Ground state of a quantum tree with six Dirichlet ends

The wires are AC, CD, EF, FI, AO, HO, HO of length 1; AB, CE, EG, EH, GO of length 2; FO, GO of length 3. On each, the Hamiltonian is −d²/dx². At an end marked O, ψ = 0. At the vertices A to I, ψ is continuous and its outgoing slopes add up to zero. Bound the lowest level λ₁.

Bounds are rounded outwards (lower ones down, upper ones up), and the tabulated energies are rounded up. Gaps come from the printed bounds.

The total length is 23, and cutting AB, CD or FI would isolate a part from O, so rearrangement onto an interval with one free end gives λ₁ ≥ π²/2116 ≥ 0.00466.

The torsion function w solves −w″ = 1. Its vertex values, named after the vertices, obey Σ(own − neighbour's)/ℓ = Σℓ/2, summed over a vertex's wires, of lengths ℓ:

5A − B − 2C = 4
−A + B = 2
−2A + 5C − 2D − E = 4
−2C + 2D = 1
−C + 5E − 2F − G − H = 7
−6E + 14F − 6I = 15
−3E + 8G = 21
−E + 5H = 4
−2F + 2I = 1

So (A, B, C, D, E, F, G, H, I) = (2115, 2891, 3066, 3260, 3028, 3144, 2154, 916, 3338)/388.

wire | ℓ | w, with x from the first end | maximum | ∫w | ∫w²
AB | 2 | 2115/388 + 2x − x²/2 | 7.451 at B | 13.57 | 92.8
AC | 1 | 2115/388 + 1145x/388 − x²/2 | 7.902 at C | 6.76 | 46.2
CD | 1 | 1533/194 + x − x²/2 | 8.402 at D | 8.24 | 67.8
CE | 2 | 1533/194 + 369x/388 − x²/2 | 8.354 at x = 369/388 | 16.37 | 134.1
EF | 1 | 757/97 + 155x/194 − x²/2 | 8.123 at x = 155/194 | 8.04 | 64.6
EG | 2 | 757/97 − 49x/388 − x²/2 | 7.804 at E | 14.02 | 99.2
EH | 2 | 757/97 − 167x/97 − x²/2 | 7.804 at E | 10.83 | 63.6
FI | 1 | 786/97 + x − x²/2 | 8.603 at I | 8.44 | 71.2
AO | 1 | 2115/388 − 1921x/388 − x²/2 | 5.451 at A | 2.81 | 10.4
FO | 3 | 786/97 − 233x/194 − x²/2 | 8.103 at F | 14.40 | 85.9
GO | 2 | 1077/194 − 689x/388 − x²/2 | 5.552 at G | 6.22 | 24.5
GO | 3 | 1077/194 − 34x/97 − x²/2 | 5.552 at G | 10.58 | 45.3
HO | 1 | 229/97 − 361x/194 − x²/2 | 2.361 at H | 1.26 | 2.1
HO | 1 | 229/97 − 361x/194 − x²/2 | 2.361 at H | 1.26 | 2.1

For a positive function, the least value of −w″/w is a lower bound (Barta), so λ₁ ≥ 1/max w ≥ 0.1162. As a trial state, w gives λ₁ ≤ ∫w/∫w² ≈ 122.8/809.8, at most 0.1517.

A bound on λ₂ comes from the trace of the Green function. Between vertices it is the inverse R of the conductance matrix, and 388R has the lower triangle

A: 311
B: 311 1087
C: 234 234 468
D: 234 234 468 856
E: 80 80 160 160 320
F: 60 60 120 120 240 471
G: 30 30 60 60 120 90 336
H: 16 16 32 32 64 48 24 168
I: 60 60 120 120 240 471 90 48 859

Setting ψ = 0 at all vertices lowers no level, and reduces Σ1/λₙ by T = Σℓ(Rᵤᵤ + Rᵤᵥ + Rᵥᵥ)/3 = (3418 + 1013 + 1792 + 1896 + 1031 + 1552 + 1104 + 1801 + 311 + 1413 + 672 + 1008 + 168 + 168)/1164 = 17347/1164. It leaves the lowest levels π²/9 and π²/9. So 1/λ₁ ≤ T + 9/π², or λ₁ ≥ 0.06323, and 1/λ₂ ≤ T + 18/π² − 1/0.1517, or λ₂ ≥ 0.0986. That fails to clear 0.1517.

Grounding one more vertex (ψ = 0 there) gives a lowest level of at most λ₂. The new torsion function peaks at 7.551 for A, 8.192 for B, 171/26 for C, 7.425 for D, 11/2 for E, 6.419 for F, 7.411 for G, 167/21 for H and 7.200 for I. With E grounded it has A = 7/2, B = 11/2, C = 4, D = 9/2, F = 9/4, G = 21/8, H = 4/5, I = 11/4 and peaks at B, so Barta gives λ₂ ≥ 0.181.

The energy of w is 122.8/809.8 ≈ 0.15164, and its variance is 23/809.8 − 0.15164² ≈ 0.00541. Temple's bound is 0.15164 − 0.00541/(0.181 − 0.15164), which leaves nothing. Each further step solves −v″ = w and replaces w by v. The table gives its energy and variance, and Temple's bound both with λ₂ ≥ 0.181 and with λ₂ ≥ 0.282, which an exact count of levels proves.

step | upper | variance | lower, with 0.181 | with 0.282 | smaller gap/upper | time so far
1 | 0.1517 | 0.00541 | no bound | 0.1101 | 27% | <1 ms
2 | 0.147966 | 9.33×10⁻⁵ | 0.14514 | 0.14726 | 0.48% | 2 ms
3 | 0.147708 | 1.0×10⁻⁵ | 0.147407 | 0.147633 | 0.051% | 4 ms
4 | 0.147670 | 1.66×10⁻⁶ | 0.147620 | 0.147657 | 0.0088% | 6 ms